Bounds on the lowest ²T₂ and ⁴T₁ levels of three electrons on five charges 3/4 (centred tetrahedron, R = 2.5 bohr)

Three electrons move in the continuum around fixed point charges: X(2), X(3), X(4) and X(5) form a regular tetrahedron, at a distance R from X(1) at its centre, where R = 2.5. In atomic units Ĥ = h₁ + h₂ + h₃ + 1/r₁₂ + 1/r₁₃ + 1/r₂₃, with h = −∇²/2 − (3/4)/r_X(1) − (3/4)/r_X(2) − (3/4)/r_X(3) − (3/4)/r_X(4) − (3/4)/r_X(5). Energies omit the Coulomb energy among the centres, 4·(9/16)/2.5 + 6·(9/16)/4.082 ≈ 1.727. The point group is Td, with X(1) at (0, 0, 0) and X(2) at (1.44, 1.44, 1.44) and the others placed by symmetry. In each of the sectors ²T₂ (transforming like z) and ⁴T₁ (transforming like z(x² − y²)), the levels are E₀ ≤ E₁ ≤ …, with each multiplet counted once. Enclose E₀.

Bounds are rounded outwards (lower ones and ρ down, upper ones up). Percentage gaps come from the printed numbers.

The simplest bound unites the centres. With the hydrogen-like g_A = −∇²/2 − 3.75/r_A, h = (1/5)g_X(1) + (1/5)g_X(2) + (1/5)g_X(3) + (1/5)g_X(4) + (1/5)g_X(5), so dropping the repulsion and filling each g's shells gives at least −15.8203125 for doublets (1s² 2s) and −10.546875 for quartets (1s 2s 2p). The states of h below −0.359 are counted by the eigenvalues above 1 of its Birman–Schwinger kernel. Expanding that in 1425 Sturmians, with a bound on the rest, shows that eigenvalue number 27 is at most 0.956, so there are only 26: 4×a₁ + 5×t₂ + 2×e + t₁. Gaussian orbitals |i⟩ approximate those, and 2×t₂ + 2×a₁ + e more allow for correlation. Bounds on their residuals prove h ≥ Σ eᵢ|i⟩⟨i| − 0.359(1 − P), where P projects on all 36. These are the main ones used below, with their radius about the centre of charge, their mean inverse distance from each kind of centre (which shows where they sit) and their e:

orbital | √⟨r²⟩ | ⟨1/r_X(1)⟩ | ⟨1/r_X(2)⟩ | e
1a₁ | 1.84 | 0.85 | 0.41 | −1.4602
1t₂ | 2.78 | 0.43 | 0.42 | −1.0618
2a₁ | 3.34 | 0.59 | 0.35 | −0.8357
2t₂ | 3.55 | 0.34 | 0.32 | −0.7009
1e | 3.9 | 0.30 | 0.28 | −0.6368
3t₂ | 5.3 | 0.26 | 0.23 | −0.5363
1t₁ | 5.3 | 0.22 | 0.22 | −0.4301

Without repulsion a configuration has its bare energy, the sum of its e. Bazley's projection restores part of the repulsion: by Cauchy–Schwarz, 1/r₁₂ is at least the operator that is (Q r₁₂ Q)⁻¹ on a set Q of orbital pairs and 0 elsewhere. One use of it is to split Ĥ into pairs, as half the sum of hᵢ + hⱼ + 2/rᵢⱼ. Each term is then above −1.934 (³T₂) as a triplet and −2.103 (¹A₁) as a singlet. That gives (3/4)(−1.934 − 2.103) ≥ −3.028 for doublets, which have on average 3/2 pairs of each kind, and (3/2)(−1.934) ≥ −2.901 for quartets, whose three pairs are all triplets. With the three projected repulsions kept together, a state with an electron outside P is only known to lie above the other two electrons' bound plus that electron's −0.359. That is a ceiling on the bounds, at −2.463 − 0.359 = −2.822 for doublets and −2.213 − 0.359 = −2.572 for quartets. With all pairs in Q, the sectors with the lowest bounds are:

sector | lowest configuration | bare | configurations | E₀ ≥
²T₂ | (1a₁)² 1t₂ | −1.4602 − 1.4602 − 1.0618 = −3.9822 | 2083 | −2.911
²A₁ | (1a₁)² 2a₁ | −1.4602 − 1.4602 − 0.8357 = −3.7561 | 792 | ceiling
²E | 1a₁ (1t₂)² | −1.4602 − 1.0618 − 1.0618 = −3.5838 | 1301 | ceiling
²T₁ | 1a₁ (1t₂)² | −1.4602 − 1.0618 − 1.0618 = −3.5838 | 1797 | ceiling
²A₂ | 1a₁ 1t₂ 1t₁ | −1.4602 − 1.0618 − 0.4301 = −2.9521 | 506 | ceiling
⁴T₁ | 1a₁ (1t₂)² | −1.4602 − 1.0618 − 1.0618 = −3.5838 | 881 | −2.722
⁴T₂ | 1a₁ 1t₂ 2a₁ | −1.4602 − 1.0618 − 0.8357 = −3.3577 | 919 | ceiling
⁴A₁ | 1a₁ 1t₂ 2t₂ | −1.4602 − 1.0618 − 0.7009 = −3.2229 | 313 | ceiling
⁴E | 1a₁ 1t₂ 2t₂ | −1.4602 − 1.0618 − 0.7009 = −3.2229 | 576 | ceiling
⁴A₂ | (1t₂)³ | −1.0618 − 1.0618 − 1.0618 = −3.1854 | 275 | ceiling

The next bare energies in ²T₂ are (1a₁)² 2t₂ at −3.6213, 1a₁ (1t₂)² at −3.5838 and (1a₁)² 3t₂ at −3.4567. The next bare energies in ⁴T₁ are 1a₁ 1t₂ 2t₂ at −3.2229, 1a₁ 1t₂ 1e at −3.1588 and 1a₁ 1t₂ 3t₂ at −3.0583. With Q limited to pairs of the lowest orbitals (27 s in all), the ceiling and the first two levels' bounds are:

orbitals | ²T₂ ceiling | E₀ ≥ | E₁ ≥ | ⁴T₁ ceiling | E₀ ≥ | E₁ ≥
4 | −2.848 | −3.190 | −3.068 | −2.655 | −2.933 | −2.869
5 | −2.835 | −3.177 | −3.013 | −2.585 | −2.927 | −2.863
8 | −2.834 | −3.012 | −2.931 | −2.583 | −2.860 | −2.760
13 | −2.832 | −2.927 | −2.899 | −2.578 | −2.734 | −2.649
18 | −2.831 | −2.925 | −2.898 | −2.577 | −2.733 | −2.645
26 | −2.830 | −2.923 | ceiling | −2.577 | −2.731 | ceiling
30 | −2.826 | −2.916 | ceiling | −2.573 | −2.726 | ceiling
36 | −2.822 | −2.911 | ceiling | −2.572 | −2.722 | ceiling

For a normalized ψ of K symmetrized correlated Gaussians, λ = ⟨Ĥ⟩ is an upper bound and r = (Ĥ − λ)ψ is the residual. If λ < ρ ≤ E₁, then (Ĥ − E₀)(Ĥ − ρ) ≥ 0, which gives Temple's E₀ ≥ λ − ‖r‖²/(ρ − λ). Even with half its kinetic energy, h is certified to stay above −1.83. So with T the electrons' kinetic energy and any s > 0, Ĥ + c ≥ (T + s)/2 for c = 5.49 + s/2. Dividing the product by Ĥ + c discounts the residual's short wavelengths, and gives the weighted bound E₀ ≥ λ − μ(ρ + c)/(ρ − λ) for a certified μ ≥ 2⟨r|(T + s)⁻¹|r⟩. Both norms are rounded up far enough to cover the rounding of λ.

²T₂ has ρ = −2.822, s = 1 and c = 5.99:

K | λ | ‖r‖² | μ | Temple's bound | weighted bound | seconds
1 | −2.766 | 0.441 | 0.168 | no bound | no bound | 0.1
2 | −2.832 | 0.432 | 0.106 | −46.1 | −36.413 | 0.3
4 | −2.860 | 0.357 | 0.0556 | −12.26 | −7.496 | 0.7
8 | −2.882 | 0.263 | 0.0255 | −7.27 | −4.229 | 1.8
16 | −2.891 | 0.163 | 0.0110 | −5.26 | −3.397 | 5.3
32 | −2.894 | 0.115 | 0.00411 | −4.50 | −3.075 | 26
64 | −2.8963 | 0.0616 | 0.00138 | −3.726 | −2.9552 | 79

In the last row ρ − λ = 0.0743, so the weighted bound subtracts 0.00138·3.168/0.0743 ≤ 0.0589.

⁴T₁ has ρ = −2.572, s = 1 and c = 5.99:

K | λ | ‖r‖² | μ | Temple's bound | weighted bound | seconds
1 | −2.620 | 0.422 | 0.127 | −11.42 | −11.664 | 0.2
2 | −2.670 | 0.361 | 0.0664 | −6.36 | −4.986 | 0.3
4 | −2.695 | 0.296 | 0.0337 | −5.11 | −3.632 | 0.7
8 | −2.706 | 0.219 | 0.0156 | −4.35 | −3.104 | 2.0
16 | −2.7127 | 0.145 | 0.00529 | −3.75 | −2.8413 | 6.8
32 | −2.7146 | 0.0739 | 0.00167 | −3.233 | −2.7547 | 22
64 | −2.7152 | 0.0428 | 0.000432 | −3.015 | −2.7256 | 85

In the last row ρ − λ = 0.1432, so the weighted bound subtracts 0.000432·3.418/0.1432 ≤ 0.0104.

Here are the lower bounds together. In brackets is each one's gap to the best upper bound, relative to the ionization energy (the ion's ground energy, from a separate trial function, less this level's upper bound: −2.453 + 2.896 = 0.443 for ²T₂) and the mean electron repulsion (0.794 for ⁴T₁).

method | ²T₂ | ⁴T₁
united centres | −15.821 (2918%) | −10.547 (986%)
bare | −3.9822 (245%) | −3.5838 (109%)
pairs | −3.028 (30%) | −2.901 (23%)
Bazley, 36 orbitals | −2.911 (3.3%) | −2.722 (0.86%)
Temple | −3.726 (187%) | −3.015 (38%)
weighted | −2.9552 (13%) | −2.7256 (1.3%)
E₀ ∈ | [−2.911, −2.8963] | [−2.722, −2.7152]

⁴T₁ − ²T₂ is in [0.1743, 0.1958], and the first row whose bound on ⁴T₁ proves that order is "Bazley, 36 orbitals". Adding at most 1.727 for the centres puts ²T₂ below −1.169, at least 0.325 below separated centres with one 1s electron on a charge 3/4, one 1s electron on another charge 3/4 and one 1s electron on another charge 3/4 (−9/32 − 9/32 − 9/32 = −0.84375), which is not the only way to break up. Adding at most 1.727 for the centres puts ⁴T₁ below −0.988, at least 0.144 below separated centres with one 1s electron on a charge 3/4, one 1s electron on another charge 3/4 and one 1s electron on another charge 3/4. The lowest doublet is ²T₂, as the same methods give at least −2.822 in every other sector. The lowest quartet is ⁴T₁, as the same methods give at least −2.572 in every other sector. The last trial functions have these means, which are not bounds (Σ runs over the electrons or their pairs, and equivalent centres are averaged):

state | kinetic energy | r₁₂ | Σ1/rᵢⱼ | Σ1/r_X(1) | Σ1/r_X(2)
²T₂ | 0.993 | 3.87 | 0.923 | 1.661 | 1.189
⁴T₁ | 1.182 | 4.25 | 0.794 | 1.455 | 1.200